Bounds on ground-state correlations in the extended Hubbard model on a branched chain with three sites per cell at n = 5/9

Spin-½ electrons move on an infinite one-dimensional lattice with sites A, B and C in each cell. Each cell's bonds, with the far end's cell offset in brackets, are of three types:
  α: A–B
  β: A–C
  γ: B–B(1)
Coordination numbers are 2 for A, 3 for B, and 1 for C.

  H = Σ_bonds [−t T_ij + V n_i n_j] + Σ_sites U d_i,

with T_ij = Σ_σ (c†_iσ c_jσ + h.c.), n_i = n_i↑ + n_i↓ and d_i = n_i↑ n_i↓. Here t = 1, V = 3 and U = 2. There are n = 5/9 electrons per site, or 5/3 per cell, and e is the ground-state energy per site. What can be proved about ⟨d(A0)⟩ and ⟨n(B0) n(B1)⟩ and about other local means, in any ground state averaged over the translations and point symmetries of H? Sites are named by position, so B1 is site B of cell 1.

Bounds and proved ranges are rounded outwards (lower ends down, upper ends up). Percentages and ratios come from the printed numbers.

Averaging also over spin rotations changes none of the means bounded here. The state's expectation values (moments) have the given density, and obey four more kinds of constraint. Minimizing and maximizing a mean over all symmetric moments that do so is a semidefinite program, whose dual certifies the range.

Positivity: ⟨O†O⟩ ≥ 0 for every O on one bond, and for all linear combinations of the following. Operators are taken from windows: those of radius 0 to 4, counted in bonds, around the site C0 hold 1, 2, 3, 5 and 9 sites. The largest supplies c_i; b_i. That of radius 3 supplies S_i; {n_i, n_i²}; c_i c_i; c†_i c_j; c_i c_j; ñ_i c_j; S_i c_j; c†_i c_j c_j; S_i S_j; S_i c_l; ñ_i c_l. Here a pair i, j is a bond; l is two bonds from i; ñ_i = n_i − 1; b_iσ = (2n_i,−σ − 1)c_iσ; S is the spin. Adjoints and all spin components are included. Positivity is also imposed for all O on the sites A0 B0 C0, A0 B0 B1 and B0 B1 B2. These involve 598 moments and give e ≥ −0.4448.

Energy: a ground state lies below every trial state. Uncorrelated sites, filled at random so as to minimize just the on-site terms, have energy 25/27. A Hartree–Fock state in a quadrupled cell (local spins up to 0.37, a net spin of 0.02 per site, densities that differ by up to 0.59 on equivalent sites) gives e ≤ −0.3047. Matrix-product states of bond dimension 16, 40 and 100 give e ≤ −0.3749, −0.3827 and −0.3837. So the moments' energy is held below −0.3837.

Stationarity: ⟨[H, O]⟩ = 0 for every number-conserving O. A search among O of low degree gave 24 independent equations with no new moments, raising the bound to −0.4393. Examples follow. We write X_ij = Σ_σ (c†_iσ c_jσ + h.c.) n_i,−σ.
O = Σ_σ c†_iσ c_jσ − h.c., with i = B0, j = A0, gives after merging equivalent terms
  −2⟨n(A0)⟩ + 2⟨n(B0)⟩ + ⟨X(A0,B0)⟩ − ⟨X(B0,A0)⟩ + ⟨T(B0,C0)⟩ − 2⟨T(A0,B1)⟩ − 3⟨n(C0) T(A0,B0)⟩ + 6⟨n(B1) T(A0,B0)⟩ = 0.
From the best trial state's unrounded means these terms are about −1.07, 0.86, 0.20, −0.10, 0.58, −0.62, −0.96 and 1.11, which cancel to two decimals. Without stationarity, the moments found at the lowest and highest ⟨d(A0)⟩ make it 0.32 and −0.71.
O = Σ_σ c†_iσ c_jσ − h.c., with i = C0, j = A0, gives after merging equivalent terms
  −2⟨n(A0)⟩ + 2⟨n(C0)⟩ + ⟨X(A0,C0)⟩ − ⟨X(C0,A0)⟩ + ⟨T(B0,C0)⟩ − 3⟨n(B0) T(A0,C0)⟩ = 0.
From the best trial state's unrounded means these terms are about −1.07, 1.40, 0.28, −0.21, 0.58 and −0.98, which cancel to two decimals. Without stationarity, the moments found at the lowest and highest ⟨d(A0)⟩ make it 0.31 and −0.67.

Stability: the state is a ground state of H − μN for some chemical potential μ, so ⟨O†[H − μN, O]⟩ ≥ 0. This is imposed for linear combinations of one-site operators from the window of radius 3. Since μ is unknown, they have to conserve N. For Hermitian O it is the sum rule ⟨[O, [H, O]]⟩ ≥ 0:
  O = d(A0) gives ⟨X(A0,B0)⟩ + ⟨X(A0,C0)⟩ ≥ 0;
  O = n(A0) gives ⟨T(A0,B0)⟩ + ⟨T(A0,C0)⟩ ≥ 0.

The table has the proved ranges as constraints are added, and then as some are weakened again.
constraints | ⟨d(A0)⟩ | ⟨n(B0) n(B1)⟩ | seconds
single bonds and energy | 0.000 to 0.467 | 0.000 to 0.619 | <0.1
positivity and energy | 0.000 to 0.260 | 0.000 to 0.204 | 1
+ stationarity | 0.004 to 0.170 | 0.003 to 0.169 | 1
+ stability | 0.004 to 0.170 | 0.003 to 0.169 | 1
all four, with the mean-field ceiling −0.3047 | 0.000 to 0.223 | 0.000 to 0.248 | 1
no energy ceiling | 0.000 to 0.485 | 0.000 to 2.662 | 1
no energy ceiling and no stability | 0.000 to 0.493 | 0.000 to 3.275 | 1
For ⟨d(A0)⟩, stationarity narrows the range by 36%. With no ceiling it is 2.9 times as wide. For ⟨n(B0) n(B1)⟩, stationarity narrows the range by 19%. With no ceiling it is 16 times as wide, and there stability cuts 19% of the range.

With all constraints, the proved ranges are these, beside uncertified values.
mean | bonds apart | proved range | best trial state | mean field
⟨n(B0)⟩ | 0 | 0.330 to 0.652 | 0.430 | 0.441
⟨n(A0)⟩ | 0 | 0.284 to 0.713 | 0.535 | 0.460
⟨n(C0)⟩ | 0 | 0.544 to 0.847 | 0.701 | 0.766
⟨d(A0)⟩ | 0 | 0.004 to 0.170 | 0.092 | 0.048
⟨d(B0)⟩ | 0 | 0.000 to 0.175 | 0.037 | 0.025
⟨d(C0)⟩ | 0 | 0.001 to 0.171 | 0.055 | 0.060
⟨T(B0,B1)⟩ | 1 | 0.231 to 0.957 | 0.540 | 0.477
⟨T(A0,B0)⟩ | 1 | 0.310 to 0.931 | 0.667 | 0.562
⟨T(A0,C0)⟩ | 1 | 0.741 to 1.280 | 1.133 | 1.099
⟨S(A0)·S(C0)⟩ | 1 | −0.121 to 0.001 | −0.080 | −0.087
⟨S(A0)·S(B0)⟩ | 1 | −0.104 to 0.009 | −0.046 | −0.035
⟨S(B0)·S(B1)⟩ | 1 | −0.106 to 0.023 | −0.022 | −0.018
⟨n(B0) n(B1)⟩ | 1 | 0.003 to 0.169 | 0.070 | 0.072
⟨n(A0) n(C0)⟩ | 1 | 0.028 to 0.164 | 0.115 | 0.140
⟨n(A0) n(B0)⟩ | 1 | 0.047 to 0.158 | 0.088 | 0.107
⟨n(B0) n(C0)⟩ | 2 | 0.175 to 0.610 | 0.330 | 0.321

The sign of the spin correlation is left open for ⟨S(A0)·S(C0)⟩, ⟨S(A0)·S(B0)⟩ and ⟨S(B0)·S(B1)⟩. The ranges exclude none of the mean-field values. The energy itself is known to 4.2% of the 1.3096 gained over the uncorrelated sites: −0.4393 ≤ e ≤ −0.3837.